Three strictly correlated electrons in a dot of 12 squares

In the continuous plane, the density ρ is constant on unit squares, listed with their lowest corners: A (1,0) 0.1, B (2,0) 0.3, C (3,0) 0.35, D (1,1) 0.3, E (2,1) 0.15, F (3,1) 0.15, G (4,1) 0.4, H (0,2) 0.15, J (1,2) 0.35, K (2,2) 0.35, L (3,2) 0.2, M (4,2) 0.2. Pairs at distance d repel with w = 1/d. V is the least mean repulsion of any plan, a joint distribution of the 3 positions with density ρ.

Bounds on V are rounded outwards (lower ones down, upper ones up). Gaps come from the printed numbers.

With ∫rρ = (8.35, 5) and ∫r²ρ = 38.20, the mean d² of a pair is at most (38.20 − 94.72/3) ≈ 6.63, which would need a fixed centre of mass. As w is falling and convex in d², V ≥ 1.165.

A plan on cell centres becomes a continuous one, with the same distances, when all particles slide together across their cells. This one gives V ≤ 1.350:
probability | cells | d² | repulsion, rounded
0.1 | AFJ | 5, 4, 5 | 0.447 + 0.500 + 0.447 = 1.394
0.2 | BGK | 5, 4, 5 | 0.447 + 0.500 + 0.447 = 1.394
0.1 | BJM | 5, 8, 9 | 0.447 + 0.354 + 0.333 = 1.134
0.05 | CDK | 5, 5, 2 | 0.447 + 0.447 + 0.707 = 1.601
0.2 | CDL | 5, 4, 5 | 0.447 + 0.500 + 0.447 = 1.394
0.1 | CJM | 8, 5, 9 | 0.354 + 0.447 + 0.333 = 1.134
0.05 | DGK | 9, 2, 5 | 0.333 + 0.707 + 0.447 = 1.487
0.1 | EGH | 4, 5, 17 | 0.500 + 0.447 + 0.243 = 1.190
0.05 | EGJ | 4, 2, 10 | 0.500 + 0.707 + 0.316 = 1.523
0.05 | FHK | 10, 2, 4 | 0.316 + 0.707 + 0.500 = 1.523

For a lower bound, take any plan and round each coordinate up or down at random, independently and without bias, to a mesh of spacing h. That adds a variance of h²/6 on average, so if w″ ≤ κ the repulsion rises by at most κh²/6 for each pair and axis, or κh² in all. Lowering 1/d to (3c² − d²)/(2c³) for d < c makes κ = 2/c³. Whatever the plan, each cell's weight goes equally to its corners, giving node occupations m. So for any potential u on the nodes, the rounded plan costs at least the mesh bound, Σmu + min(repulsion − Σu), minimized over all their configurations. For h = 1 and c = 2.5, with an optimal u rounded:
y = 0, x = 1, 2, 3, 4: m = 0.025, 0.1, 0.1625, 0.0875; u = 0.124, 0.258, 0.317, 0.257
y = 1, x = 1, 2, 3, 4, 5: m = 0.1, 0.2125, 0.2375, 0.225, 0.1; u = 0.22, 0.421, 0.499, 0.406, 0.206
y = 2, x = 0, 1, 2, 3, 4, 5: m = 0.0375, 0.2, 0.2875, 0.2125, 0.2375, 0.15; u = 0.044, 0.256, 0.443, 0.521, 0.413, 0.213
y = 3, x = 0, 1, 2, 3, 4, 5: m = 0.0375, 0.125, 0.175, 0.1375, 0.1, 0.05; u = 0, 0.152, 0.315, 0.359, 0.272, 0.123
Rounded down, Σmu is 1.0226 and the minimum is 0.1404, with particles at (5, 1), (2, 2) and (2, 2).

Finer meshes, with upper bounds from sliding plans across cells of side h (the best of which stands for V in gap/V), give
h | nodes | c | mesh bound | κh², rounded up | V ≥ | V ≤ | gap/V | time
1 | 21 | 2.5 | 1.163 | 0.128 | 1.035 | 1.350 | 25% | 0.02 s
1/2 | 65 | 2.2 | 1.226 | 0.047 | 1.179 | 1.284 | 8.3% | 0.06 s
1/3 | 133 | 2.1 | 1.241 | 0.024 | 1.217 | 1.275 | 4.6% | 0.3 s
1/4 | 225 | 2.1 | 1.243 | 0.014 | 1.229 | 1.272 | 3.4% | 1 s
1/6 | 481 | 2 | 1.2533 | 0.0070 | 1.2463 | 1.2691 | 1.8% | 13 s

Averages over the finest plan (uncertified):
one electron in | the others' centre | nearest neighbour
A, around (1.5, 0.5) | (3.2, 2.0) | 2.2
B, around (2.5, 0.5) | (3.0, 2.2) | 2.1
C, around (3.5, 0.5) | (2.4, 2.2) | 2.1
D, around (1.5, 1.5) | (3.5, 1.7) | 2.1
E, around (2.5, 1.5) | (2.7, 2.0) | 2.1
F, around (3.5, 1.5) | (2.1, 1.8) | 2.0
G, around (4.5, 1.5) | (2.0, 1.8) | 2.2
H, around (0.5, 2.5) | (3.4, 1.4) | 2.3
J, around (1.5, 2.5) | (3.5, 1.4) | 2.2
K, around (2.5, 2.5) | (2.9, 1.1) | 2.0
L, around (3.5, 2.5) | (2.4, 1.1) | 2.1
M, around (4.5, 2.5) | (2.4, 1.4) | 2.3